Building Bazley's bound for ¹A₁g, ³Eu and ¹Eu in LiH₄⁵⁺ (centred square, R = 1.5 bohr)

Two electrons move in the continuum around fixed nuclei: H(1), H(2), H(3) and H(4) go round a square, at a distance R from Li at its centre, where R = 1.5. In atomic units Ĥ = h₁ + h₂ + 1/r₁₂, with h = −∇²/2 − 3/r_Li − 1/r_H(1) − 1/r_H(2) − 1/r_H(3) − 1/r_H(4). Energies omit the nuclear repulsion, 4·3/1.5 + 4·1/2.1213 + 2·1/3 ≈ 10.552. The point group is D4h, with Li at (0, 0, 0) and H(1) at (1.50, 0, 0) and the others placed by symmetry. In each of the sectors ¹A₁g (totally symmetric), ³Eu (transforming like x) and ¹Eu, the levels are E₀ ≤ E₁ ≤ …, with each multiplet counted once. Which configurations carry the lower bound on E₀?

Bounds are rounded outwards (lower ones down, upper ones up). Gaps and percentages come from the printed numbers.

The states of h below −1.11 are counted by the eigenvalues above 1 of its Birman–Schwinger kernel. Expanding that in 1925 Sturmians, with a bound on the rest, shows that eigenvalue number 31 is at most 0.975, so there are only 30: 6×a₁g + 5×eu + 4×a₂u + 2×b₁g + 2×b₂g + 2×eg + b₂u + b₁u. Gaussian orbitals |i⟩ approximate those, and 2×eu + b₁g + 3×a₁g + b₂g + 2×a₂u + eg more, marked °, allow for correlation. Bounds on their residuals prove h ≥ Σ eᵢ|i⟩⟨i| − 1.11(1 − P), where P projects on all 43. These are the main ones used below, with their radius about the centre of charge, their mean inverse distance from each kind of centre (which shows where they sit) and their e:

orbital | √⟨r²⟩ | ⟨1/r_Li⟩ | ⟨1/r_H(1)⟩ | e
1a₁g | 0.577 | 3.00 | 0.67 | −7.171
1eu | 1.41 | 0.89 | 0.71 | −3.784
2a₁g | 1.63 | 1.02 | 0.68 | −3.527
1a₂u | 1.39 | 0.94 | 0.56 | −3.288
1b₁g | 1.8 | 0.64 | 0.75 | −2.861
1b₂g | 2.0 | 0.59 | 0.54 | −2.343
3a₁g | 2.1 | 0.60 | 0.49 | −2.201
1eg | 2.1 | 0.57 | 0.49 | −2.178
2eu | 2.5 | 0.62 | 0.48 | −2.040
4a₁g | 3.0 | 0.56 | 0.40 | −1.850
3eu | 2.6 | 0.46 | 0.51 | −1.694
5eu | 4.3 | 0.37 | 0.30 | −1.239
6a₁g | 4.8 | 0.35 | 0.27 | −1.147
7eu° | 2.2 | 1.37 | 0.62 | −0.330
9a₁g° | 2.1 | 3.00 | 0.59 | 0.005

Without repulsion a configuration has its bare energy, the sum of its e. A state with an electron outside P is only known to lie above −7.171 − 1.11 = −8.281, a ceiling on every bound from these orbitals. Bazley's projection restores part of the repulsion: by Cauchy–Schwarz, 1/r₁₂ is at least the operator that is (Q r₁₂ Q)⁻¹ on a set Q of configurations and 0 elsewhere, so that replacement lowers every level. A bound is set either by an eigenvalue of the matrix inside Q or by something left outside. Q starts from the lowest configuration. Each later step adds the lowest one outside if that holds the bound down, and otherwise the one that gains most at that step. The first few give a certificate: with their bare energies D on a diagonal and a rounded matrix M ≥ Q r₁₂ Q, completing squares in D + M⁻¹ − x leaves as many negative ones as there are eigenvalues below x. That is done with the exact M⁻¹ and shown rounded, without terms under 0.0005, and rounding M and x can leave it a little below the table's row for the same configurations. The conclusions use each table's last row, and not these short certificates.

¹A₁g has 9·10/2 (a₁g⊗a₁g) + 7·8/2 (eu⊗eu) + 6·7/2 (a₂u⊗a₂u) + 3·4/2 (b₁g⊗b₁g) + 3·4/2 (b₂g⊗b₂g) + 3·4/2 (eg⊗eg) + 1·2/2 (b₂u⊗b₂u) + 1·2/2 (b₁u⊗b₁u) = 114 configurations. From above, 128 correlated Gaussians give −12.6186, which leaves 1.7234 to recover from bare (1a₁g)².

added to Q | its bare energy | bound set by | E₀ ≥ | recovered
(1a₁g)² | −7.171 − 7.171 = −14.342 | Q's matrix | −12.972 | 79.5%
1a₁g 2a₁g | −7.171 − 3.527 = −10.698 | Q's matrix | −12.911 | 83.0%
1a₁g 9a₁g° | −7.171 + 0.005 = −7.166 | Q's matrix | −12.888 | 84.4%
1a₁g 4a₁g | −7.171 − 1.850 = −9.021 | Q's matrix | −12.864 | 85.8%
1a₁g 6a₁g | −7.171 − 1.147 = −8.318 | Q's matrix | −12.839 | 87.2%
1eu 7eu° | −3.784 − 0.330 = −4.114 | Q's matrix | −12.834 | 87.5%
1a₁g 3a₁g | −7.171 − 2.201 = −9.372 | Q's matrix | −12.830 | 87.7%
all 114 |  | Q's matrix | −12.748 | 92.5%

For the first three, with x = −12.892:

rows of M | rows of M⁻¹, to four decimals | diagonal of D + M⁻¹ − x
0.731  −0.250  −0.113 | 1.4760  0.2509  0.1439 | 0.0260
−0.250  1.592  −0.211 | 0.2509  0.6825  0.1129 | 2.8765
−0.113  −0.211  1.527 | 0.1439  0.1129  0.6811 | 6.4071

The quadratic form is about 6.407(v₃ + 0.022v₁ + 0.018v₂)² + 2.875(v₂ + 0.086v₁)² + 0.0013v₁². Outside Q nothing is below 1a₁g 3a₁g at −9.372, so E₀ ≥ −12.892, against the table's −12.888.

³Eu has 9·7 (a₁g⊗eu) + 7·3 (eu⊗b₁g) + 7·3 (eu⊗b₂g) + 6·3 (a₂u⊗eg) + 3·1 (eg⊗b₂u) + 3·1 (eg⊗b₁u) = 129 configurations. From above, 128 correlated Gaussians give −10.2012, which leaves 0.7538 to recover from bare 1a₁g 1eu.

added to Q | its bare energy | bound set by | E₀ ≥ | recovered
1a₁g 1eu | −7.171 − 3.784 = −10.955 | Q's matrix | −10.282 | 89.3%
1a₁g 2eu | −7.171 − 2.040 = −9.211 | Q's matrix | −10.262 | 91.9%
1eu 2a₁g | −3.784 − 3.527 = −7.311 | Q's matrix | −10.252 | 93.3%
1a₁g 5eu | −7.171 − 1.239 = −8.410 | Q's matrix | −10.248 | 93.8%
1a₁g 7eu° | −7.171 − 0.330 = −7.501 | Q's matrix | −10.241 | 94.7%
2a₁g 2eu | −3.527 − 2.040 = −5.567 | Q's matrix | −10.238 | 95.1%
2a₁g 7eu° | −3.527 − 0.330 = −3.857 | Q's matrix | −10.236 | 95.4%
all 129 |  | Q's matrix | −10.214 | 98.3%

For the first three, with x = −10.253:

rows of M | rows of M⁻¹, to four decimals | diagonal of D + M⁻¹ − x
1.486  −0.381  −0.235 | 0.7129  0.1124  0.0702 | 0.0109
−0.381  2.394  0.035 | 0.1124  0.4355  0.0048 | 1.4775
−0.235  0.035  2.331 | 0.0702  0.0048  0.4360 | 3.3780

The quadratic form is about 3.378(v₃ + 0.021v₁ + 0.001v₂)² + 1.478(v₂ + 0.076v₁)² + 0.0009v₁². Outside Q nothing is below 1a₁g 3eu at −8.865, so E₀ ≥ −10.253, against the table's −10.252.

¹Eu has 9·7 (a₁g⊗eu) + 7·3 (eu⊗b₁g) + 7·3 (eu⊗b₂g) + 6·3 (a₂u⊗eg) + 3·1 (eg⊗b₂u) + 3·1 (eg⊗b₁u) = 129 configurations. From above, 128 correlated Gaussians give −10.0990, which leaves 0.8560 to recover from bare 1a₁g 1eu.

added to Q | its bare energy | bound set by | E₀ ≥ | recovered
1a₁g 1eu | −7.171 − 3.784 = −10.955 | Q's matrix | −10.218 | 86.1%
1a₁g 2eu | −7.171 − 2.040 = −9.211 | Q's matrix | −10.184 | 90.1%
1a₁g 7eu° | −7.171 − 0.330 = −7.501 | Q's matrix | −10.172 | 91.5%
1a₁g 5eu | −7.171 − 1.239 = −8.410 | Q's matrix | −10.153 | 93.7%
1eu 1b₁g | −3.784 − 2.861 = −6.645 | Q's matrix | −10.149 | 94.2%
1a₂u 1eg | −3.288 − 2.178 = −5.466 | Q's matrix | −10.148 | 94.3%
1eu 1b₂g | −3.784 − 2.343 = −6.127 | Q's matrix | −10.146 | 94.5%
all 129 |  | Q's matrix | −10.128 | 96.6%

For the first three, with x = −10.174:

rows of M | rows of M⁻¹, to four decimals | diagonal of D + M⁻¹ − x
1.358  −0.448  −0.151 | 0.8056  0.1719  0.1122 | 0.0246
−0.448  2.355  −0.391 | 0.1719  0.4783  0.1265 | 1.4413
−0.151  −0.391  1.683 | 0.1122  0.1265  0.6336 | 3.3066

The quadratic form is about 3.307(v₃ + 0.034v₁ + 0.038v₂)² + 1.436(v₂ + 0.117v₁)² + 0.0012v₁². Outside Q nothing is below 1a₁g 3eu at −8.865, so E₀ ≥ −10.174, against the table's −10.172.

Taking out of the full Q every configuration with an orbital of one symmetry lowers the bounds by:

orbitals | ¹A₁g | ³Eu | ¹Eu
a₁g | 1.594 (to bare (1a₁g)²) | 0.741 (to bare 1a₁g 1eu) | 0.827 (to bare 1a₁g 1eu)
eu | 0.040 | 0.741 (to bare 1a₁g 1eu) | 0.827 (to bare 1a₁g 1eu)
a₂u | 0.022 | 0.004 | 0.006
b₁g | 0.001 | 0.005 | 0.008
eg | 0.002 | 0.004 | 0.006
b₂g | 0.001 | 0.004 | 0.006
b₂u | under 0.001 | under 0.001 | under 0.001
b₁u | under 0.001 | under 0.001 | under 0.001

The full bounds took 37 s. In the vector that attains each (uncertified), the slack comes from the projected repulsion and from replacing h by e. Those two parts reach from the unrounded bound up to that vector's own true energy, and so need not add up to the gap to the Gaussians' upper bound. That gap is also given relative to the ionization energy (the ion's ground energy, from a separate trial function, less this level's upper bound: −7.169 + 12.618 = 5.449 for ¹A₁g, −7.169 + 10.201 = 3.032 for ³Eu, −7.169 + 10.099 = 2.930 for ¹Eu).

sector | leading weights | true − projected repulsion | ⟨h₁ + h₂⟩ − bare | gap
¹A₁g | (1a₁g)² 0.980, 1a₁g 2a₁g 0.014, 1a₁g 9a₁g° 0.0013 | 1.6460 − 1.5080 = 0.1380 | 0.0088 | 0.1294 (2.4%)
³Eu | 1a₁g 1eu 0.986, 1a₁g 2eu 0.010, 1eu 2a₁g 0.00074 | 0.7230 − 0.7129 = 0.0101 | 0.0040 | 0.0128 (0.42%)
¹Eu | 1a₁g 1eu 0.973, 1a₁g 2eu 0.022, 1a₁g 7eu° 0.0019 | 0.8015 − 0.7741 = 0.0274 | 0.0059 | 0.0290 (0.99%)